Classical Heisenberg spins on the breathing kagome lattice, with J₁, J₂, J₃, J₄ and J₅

The infinite breathing kagome lattice has sites (0,0), (2,0), (0,2), repeated with periods (5,0) and (0,5), with metric R² = x² + xy + y². Each site has a classical unit vector S in three dimensions, and H = Σ J Sᵢ·Sⱼ, counting each pair once, with couplings labelled by symmetry class.

class | R² | example | pairs per site
1 | 4 | (0,0) to (2,0) | 1
2 | 9 | (−3,0) to (0,0) | 1
3 | 19 | (−3,0) to (0,2) | 2
4 | 25 | (0,0) to (5,0) | 2
5 | 39 | (0,0) to (5,2) | 2

Bound the ground-state energy per site, E₀, for (J₁, J₂, J₃, J₄, J₅) = (6, −3, 1, −1, −1), (20, −7, 1, 1, 1), (5, 3, 1, −1, 1) and (−5, −1, 1, 1, 1).

Decimal bounds are rounded outwards (lower ones down, upper ones up). Gaps come from the printed bounds.

The Luttinger–Tisza method relaxes |S| = 1 on every site to ⟨|S|²⟩ = 1 on average. The energy is then a quadratic form in Fourier modes, so E₀ ≥ min λ(k), where λ is the lowest eigenvalue of Λ = ½ Σ J e^(ik·r), summed over the separations r from one sublattice to another. Here k·r = ux + vy, and the sublattices are those of (0,0), (0,2) and (2,0). The nonzero upper entries are
Λ₁₁ = J₄(cos 5u + cos 5v)
Λ₁₂ = (1/2)J₁ e^(2iv) + (1/2)J₂ e^(−3iv) + (1/2)J₃(e^(i(5u−3v)) + e^(i(−5u+2v))) + (1/2)J₅(e^(i(5u+2v)) + e^(i(−5u+7v)))
Λ₁₃ = (1/2)J₁ e^(2iu) + (1/2)J₂ e^(−3iu) + (1/2)J₃(e^(i(2u−5v)) + e^(i(−3u+5v))) + (1/2)J₅(e^(i(7u−5v)) + e^(i(2u+5v)))
Λ₂₂ = J₄(cos(5u−5v) + cos 5v)
Λ₂₃ = (1/2)J₁ e^(i(2u−2v)) + (1/2)J₂ e^(i(−3u+3v)) + (1/2)J₃(e^(i(2u+3v)) + e^(i(−3u−2v))) + (1/2)J₅(e^(i(7u−2v)) + e^(i(2u−7v)))
Λ₃₃ = J₄(cos 5u + cos(5u−5v))

Symmetric points of the zone, with some exact eigenvalues, are:
k₁ = (0°, 0°): (4J₄ − J₁ − J₂ − 2J₃ − 2J₅)/2 (×2), J₁ + J₂ + 2J₃ + 2J₄ + 2J₅
k₂ = (36°, 0°): (2J₃ + 2J₅ − J₁ − J₂)/2, and two more
k₃ = (−24°, 24°): (2J₁ − J₂ − 2J₃ − 2J₄ − 2J₅)/2, (4J₃ − J₁ − J₂ − 2J₄ − 2J₅)/2, (2J₂ + 4J₅ − J₁ − 2J₃ − 2J₄)/2

For (6, −3, 1, −1, −1), in terms of each class's mean C = ⟨Sᵢ·Sⱼ⟩, the energy per site is E = 6C₁ − 3C₂ + 2C₃ − 2C₄ − 2C₅ ≥ −15. A squared sum of the spins a, b, c, … of a cluster is never negative, and averaging it over the cluster's symmetry images constrains these means. Brackets give the classes of its pairs. Elaborate squares can do better than simple ones, but are listed only where they match the best bound from λ.
On the equilateral triangle a (0,0), b (2,0), c (0,2) [all pairs in class 1], ⟨|a + b + c|²⟩ = 3 + 6C₁, so L₁ = 1 + 2C₁ ≥ 0.
On the equilateral triangle a (5,0), b (0,2), c (2,5) [all pairs in class 3], ⟨|a + b + c|²⟩ = 3 + 6C₃, so L₂ = 1 + 2C₃ ≥ 0.
On a (−5,0), b (−3,0), c (0,0), d (0,2) [ab, cd in class 1; bc in 2; bd in 3; ac in 4; ad in 5], ⟨|c + d − a − b|²⟩ = 4 + 4C₁ − 2C₂ − 2C₃ − 2C₄ − 2C₅, so L₃ = 2 + 2C₁ − C₂ − C₃ − C₄ − C₅ ≥ 0. So E + 8 = L₁ + 2L₂ + 2L₃ + (1 − C₂) ≥ 0.
In floating point, λ = −7/2, −4.6189, −8 at the symmetric points. The least found is −8, at k₃.
Coplanar spins at azimuth k·r + φ on the site at r (one φ for each sublattice), with k = (24°, −24°), φ = (0°, −72°, 72°), all at polar angle 90° (as whenever none is given), have C = (−1/2, 1, −1/2, −1/2, 1) and E = −8. So E₀ = −8. Relative to the size of the upper bound, the gaps were 88% (bonds) and 0 (squares). The lower bound used only ⟨|S|²⟩ = 1, so it holds for every mode. The uniform mode has eigenvalue 1, so at magnetization M, E ≥ −8 + 9M², and a field h ≥ 18, which adds −hM, saturates the spins.

For (20, −7, 1, 1, 1), E = 20C₁ − 7C₂ + 2C₃ + 2C₄ + 2C₅ ≥ −33.
On a (0,0), b (5,0), c (0,2), d (2,5) [ac in 1; bc, bd, cd in 3; ab in 4; ad in 5], ⟨|a + b + c + d|²⟩ = 4 + 2C₁ + 6C₃ + 2C₄ + 2C₅, so L₄ = 2 + C₁ + 3C₃ + C₄ + C₅ ≥ 0.
On a (0,−3), b (−3,0), c (0,0), d (2,0) [cd in 1; ab, ac, bc in 2; ad in 3; bd in 4], L₅ = ⟨|b + c + d − 2a|²⟩ = 7 + 2C₁ − 6C₂ − 4C₃ + 2C₄ ≥ 0.
On a (−3,0), b (0,0), c (2,0), d (0,2) [bc, bd, cd in 1; ab in 2; ad in 3; ac in 4], L₆ = ⟨|2b + c + d − a|²⟩ = 7 + 10C₁ − 4C₂ − 2C₃ − 2C₄ ≥ 0. So E + 56/3 = 5L₁ + 2L₄ + (2/3)L₅ + (2/3)L₆ + (1/3)(1 − C₂) ≥ 0.
Here λ = −13/2, −18.1165, −17 at the symmetric points. The least found is −18.1165, at k₂. A grid of N steps along each reciprocal period misses at most B(2π/N)²/8, where B sums bounds on Λ's second derivatives in those phases. With B = 518/25, the grids N = 8, 64, 8192 (refined only where needed, in interval arithmetic) each have the least λ = −18.1165, and so prove E₀ ≥ −19.8, −18.142, −18.1166.
Coplanar spins with k = (48°, 24°), φ = (0°, 72°, 144°) have C = (−1/2, 1, −1/2, −1/2, 1) and E = −17. Noncoplanar spins, optimized in the 12-site cell with periods (10,0), (0,10) (directions not listed), have C = (−0.489033, 0.905124, −0.208046, −0.583908, −0.208046) and E ≤ −18.1165. So −18.1166 ≤ E₀ ≤ −18.1165. The gaps were 82% (bonds), 3.0% (squares) and 0.00055% (Luttinger–Tisza, all from the grid and rounding).

For (5, 3, 1, −1, 1), E = 5C₁ + 3C₂ + 2C₃ − 2C₄ + 2C₅ ≥ −14.
On (2,−5), (−5,0), (0,2) [all pairs in class 5], ⟨|a + b + c|²⟩ = 3 + 6C₅, so L₇ = 1 + 2C₅ ≥ 0.
On (0,−3), (−3,0), (0,0) [all pairs in class 2], ⟨|a + b + c|²⟩ = 3 + 6C₂, so L₈ = 1 + 2C₂ ≥ 0. So E + 8 = (5/2)L₁ + L₂ + L₇ + (3/2)L₈ + 2(1 − C₄) ≥ 0.
Here λ = −8, −2, −2 at the symmetric points. The least found is −8, at k₁.
Coplanar spins with k = (0°, 0°), φ = (0°, 120°, −120°) have C = (−1/2, −1/2, −1/2, 1, −1/2) and E = −8. So E₀ = −8. The gaps were 75% (bonds) and 0 (squares).

For (−5, −1, 1, 1, 1), E = −5C₁ − C₂ + 2C₃ + 2C₄ + 2C₅ ≥ −12.
On the sites of L₃, ⟨|a − b + c − d|²⟩ = 4 − 4C₁ − 2C₂ + 2C₃ + 2C₄ − 2C₅, so L₉ = 2 − 2C₁ − C₂ + C₃ + C₄ − C₅ ≥ 0. So E + 15/2 = 2L₇ + (1/2)L₈ + 2L₉ + (1 − C₁) ≥ 0.
Here λ = 0, −6.7016, −15/2 at the symmetric points. The least found is −15/2, at k₃.
Coplanar spins with k = (24°, −24°), φ = (0°, 48°, −48°) have C = (1, −1/2, −1/2, −1/2, −1/2) and E = −15/2. So E₀ = −15/2. The gaps were 60% (bonds) and 0 (squares).